Glauber dynamics of a lattice gas on the cubic lattice

Every site of the cubic lattice (each site has 6 neighbours) has a particle (●) or none (○). A configuration's weight has a factor 1/4 per bond with both ends occupied and 1/5 per particle. At rate 1 each site is redrawn given the rest. Bound the generator's least nonzero decay rate Δ, for all large periodic systems whose sides are multiples of 6 cells.

All bounds and ranges are rounded outwards (lower limits down, upper ones up). The percentage width comes from the printed bounds.

Dobrushin's bound. A one-site difference between two coupled copies heals at rate 1. It spreads to a neighbour no faster than its influence, the total variation by which it changes that neighbour's law. So Δ ≥ 1 − Σ influence. Throughout, outside neighbours are treated as independent, even if shared or adjacent, which only adds cases. A site's law, as one neighbour (the partner) changes, with one row for each value of its odds:
other neighbours | odds ●:○ without the partner | P(●) if the partner is ●, ○ | influence (decimals rounded up)
●●●●● | 1:5120 | 1/20481, 1/5121 | 0.00015
●●●●○ | 1:1280 | 1/5121, 1/1281 | 0.00059
●●●○○ | 1:320 | 1/1281, 1/321 | 0.0024
●●○○○ | 1:80 | 1/321, 1/81 | 80/8667
●○○○○ | 1:20 | 1/81, 1/21 | 20/567
○○○○○ | 1:5 | 1/21, 1/6 | 5/42
Here 1 − (6·5/42) gives Δ ≥ 2/7.

Pairs. Minus the generator is a sum H of projectors hₓ = 1 − (conditional average over site x), which commute unless adjacent, so H² ≥ H + Σ{h,h′} over bonds. Also {h,h′} ≥ −c(h + h′), with c the two sites' maximal correlation given the rest. The largest distinct values:
their odds without each other | joint weights | c²
1:5, 1:5 | [[1,20], [20,100]] | 300²/(21·120·21·120) = 25/1764
So the largest c equals the largest influence, and this gains nothing on Dobrushin.

The coefficient of h may depend on the other sites, which h leaves alone. An exact check shows {h,h′} + ah + a′h′ ≥ 0 with these a, listed by the site's odds without its partner, for partner ●, ○:
1:5120 → −0.14, 3.96; 1:1280 → −0.77, 0.12; 1:320 → 0.09, 0.01; 1:80 → 0.2, 0.01; 1:20 → 0.29, 0.04; 1:5 → 0.45, 0.11
Over its bonds, a site's a add up to −6·0.14 = −0.84 amid ●●●●●●; 3.96 − 5·0.77 = 0.11 amid ●●●●●○; 2·0.12 + 4·0.09 = 0.6 amid ●●●●○○; 3·0.01 + 3·0.2 = 0.63 amid ●●●○○○; 4·0.01 + 2·0.29 = 0.62 amid ●●○○○○; 5·0.04 + 0.45 = 0.65 amid ●○○○○○; 6·0.11 = 0.66 amid ○○○○○○. The largest possible sum is 0.66, so Δ ≥ 0.34.

Clusters. A semidefinite program shares the products in H² among the bonds and the connected sets of k sites, so that each set's Σb{h,h′} + Σah is ≥ 0 for every boundary. Then Δ ≥ 1 − Σa, summed over the sets that contain a site.
k | shapes | boundary cases | Δ ≥ (each a constant) | Δ ≥ (each a depends on the neighbours) | unknowns in the latter | seconds
2 | 1 | 21 | 0.285 | 0.396 | 12 | 0.03
3 | 1 | 126 | 0.326 | 0.419 | 41 | 0.2
4 | 3 | 830 | 0.364 | 0.437 | 95 | 11
Without the positive products of non-neighbours, k = 4 gives 0.408.

Upper bound. Δ ≤ ⟨H²⟩/⟨H⟩ for any test function. Take Σεₓuₓ, with u = 1, 0 on ●, ○ and ε alternating in sign. With dₓ = hₓuₓ, the ratio is 1 + 2Σ_bonds Re(ε*ε′)⟨dd′⟩/Σ_sites |ε|²⟨d²⟩. Each average lies between its extremes over all boundary conditions of a surrounding patch:
patch | ⟨d²⟩ | ⟨dd′⟩ | Δ ≤
12 sites (0.02 s) | 0.071 to 0.137 | 0.0051 to 0.0149 | 0.777
14 sites (0.03 s) | 0.071 to 0.134 | 0.0051 to 0.0148 | 0.772
20 sites (1 s) | 0.071 to 0.121 | 0.0051 to 0.014 | 0.748
Per cell, the last is 1 + (−6·0.0051)/(0.121). So 0.437 ≤ Δ ≤ 0.748, a width of 42% of the upper bound.